Necessary and sufficient conditions for the well e^(−r)/(r(1 + r)) to bind in two dimensions

In the continuum in two dimensions, H = −∇² − g v(r) (ħ = 1, mass ½), with v(r) = e^(−r)/(r(1 + r)). For angular momenta m = 1, 2, 4, 5, 6, 7 and 10, bound the coupling at which the first bound state appears.

Bounds and their coefficients are rounded outwards (lower bounds down, sufficient couplings up). The table of lower bounds and the errors come from the printed numbers.

With t = ln r and λ = m, a sector binds exactly when some w(t), which stands for the radial function, has ∫(w′² + λ²w²) dt < g∫q w² dt, where q = r²v. Hölder's inequality and the sharp Sobolev inequality on the line then require g^p I(p) ≥ C(2λ)^(2p−1), with I(p) = ∫q^p dt and C = p^p Γ(p)²/((p − 1)^(p−1) Γ(2p)) (Glaser–Martin–Grosse–Thirring). p = 1 is Bargmann's condition.

I(1) = ∫ e^(−r)/(1 + r) dr ≈ 0.596347, so g ≥ 3.3537λ
I(5/4) = ∫ r^(1/4) e^(−5r/4)/(1 + r)^(5/4) dr ≈ 0.354583, so g ≥ 5.9100λ^(6/5)
I(3/2) = ∫ √r e^(−3r/2)/(1 + r)^(3/2) dr ≈ 0.216115, so g ≥ 7.0912λ^(4/3)
I(2) = ∫ r e^(−2r)/(1 + r)² dr ≈ 0.0839859, so g ≥ 7.9688λ^(3/2)
I(3) = ∫ r²e^(−3r)/(1 + r)³ dr ≈ 0.0139630, so g ≥ 8.0189λ^(5/3)
I(4) = ∫ r³e^(−4r)/(1 + r)⁴ dr ≈ 0.00247598, so g ≥ 7.6922λ^(7/4)
I(6) = ∫ r⁵e^(−6r)/(1 + r)⁶ dr ≈ 0.0000852267, so g ≥ 7.1121λ^(11/6)
p → ∞ is Hardy's bound. q peaks at r ≈ 0.618, where dq/dr = −(−1 + r + r²)e^(−r)/(1 + r)² vanishes, and q ≤ 0.20589 gives g ≥ 4.8569λ².

The resulting lower bounds on g are:
m | p = 1 | 5/4 | 3/2 | 2 | 3 | 4 | 6 | ∞
1 | 3.35 | 5.91 | 7.09 | 7.96 | 8.01 | 7.69 | 7.11 | 4.85
2 | 6.70 | 13.5 | 17.8 | 22.5 | 25.45 | 25.873 | 25.34 | 19.4
4 | 13.4 | 31.1 | 45.0 | 63.7 | 80.8 | 87.0 | 90.31 | 77.7
5 | 16.7 | 40.7 | 60.6 | 89.0 | 117 | 128.6 | 135.9 | 121
6 | 20.1 | 50.7 | 77.3 | 117 | 158 | 176 | 189.9 | 174
7 | 23.4 | 61.0 | 94.9 | 147 | 205 | 231 | 251.9 | 237
10 | 33.5 | 93.6 | 152 | 251 | 372 | 432 | 484 | 485

Any trial w gives a sufficient coupling, the left side's integral over the right's. Calogero's has a kink at r = R, and the Sobolev optimizers are smooth.
m = 1: min(r/R, R/r) with R = 0.56 gives 2/0.17695, or 11.31. sech²(ln(r/0.5)/2) gives (16/5)/0.388376, or 8.240.
m = 2: min(r/R, R/r)² with R = 0.6 gives 4/0.098126, or 40.8. sech³(2 ln(r/0.55)/3) gives (256/35)/0.281735, or 25.962.
m = 4: min(r/R, R/r)⁴ with R = 0.62 gives 8/0.050803, or 157.5. sech⁵(4 ln(r/0.58)/5) gives (4096/231)/0.195334, or 90.78.
m = 5: min(r/R, R/r)⁵ with R = 0.62 gives 10/0.040830, or 245. sech⁸(5 ln(r/0.58)/8) gives (65536/2431)/0.195975, or 137.561.
m = 6: min(r/R, R/r)⁶ with R = 0.62 gives 12/0.034112, or 352. sech⁸(3 ln(r/0.59)/4) gives (393216/12155)/0.166545, or 194.25.
m = 7: min(r/R, R/r)⁷ with R = 0.62 gives 14/0.029284, or 479. sech⁸(7 ln(r/0.6)/8) gives (458752/12155)/0.144512, or 261.17.
m = 10: min(r/R, R/r)¹⁰ with R = 0.61 gives 20/0.020543, or 974. sech⁸(5 ln(r/0.61)/4) gives (131072/2431)/0.102983, or 523.6.

A validated node count gives the true thresholds, and relative errors are measured from the middle of its interval. The table has them for the better upper bound and for the best finite p above. Its last columns share out the latter's loss, unless that is negligible, between the two inequalities, in the true state (uncertified).
m | between | upper bound's error | p | its error | Hölder's share | Sobolev's
1 | 8.1508 and 8.1509 | 1.1% | 3 | 1.7% | 64% | 36%
2 | 25.9369 and 25.9370 | 0.097% | 4 | 0.25% | 73% | 27%
4 | 90.597 and 90.598 | 0.20% | 6 | 0.32% | 60% | 40%
5 | 137.4914 and 137.4915 | 0.051% | 6 | 1.2% | 55% | 45%
6 | 194.098 and 194.099 | 0.078% | 6 | 2.2% | 54% | 46%
7 | 260.418 and 260.419 | 0.29% | 6 | 3.3% | 53% | 47%
10 | 517.66 and 517.67 | 1.1% | 6 | 6.5% | 53% | 47%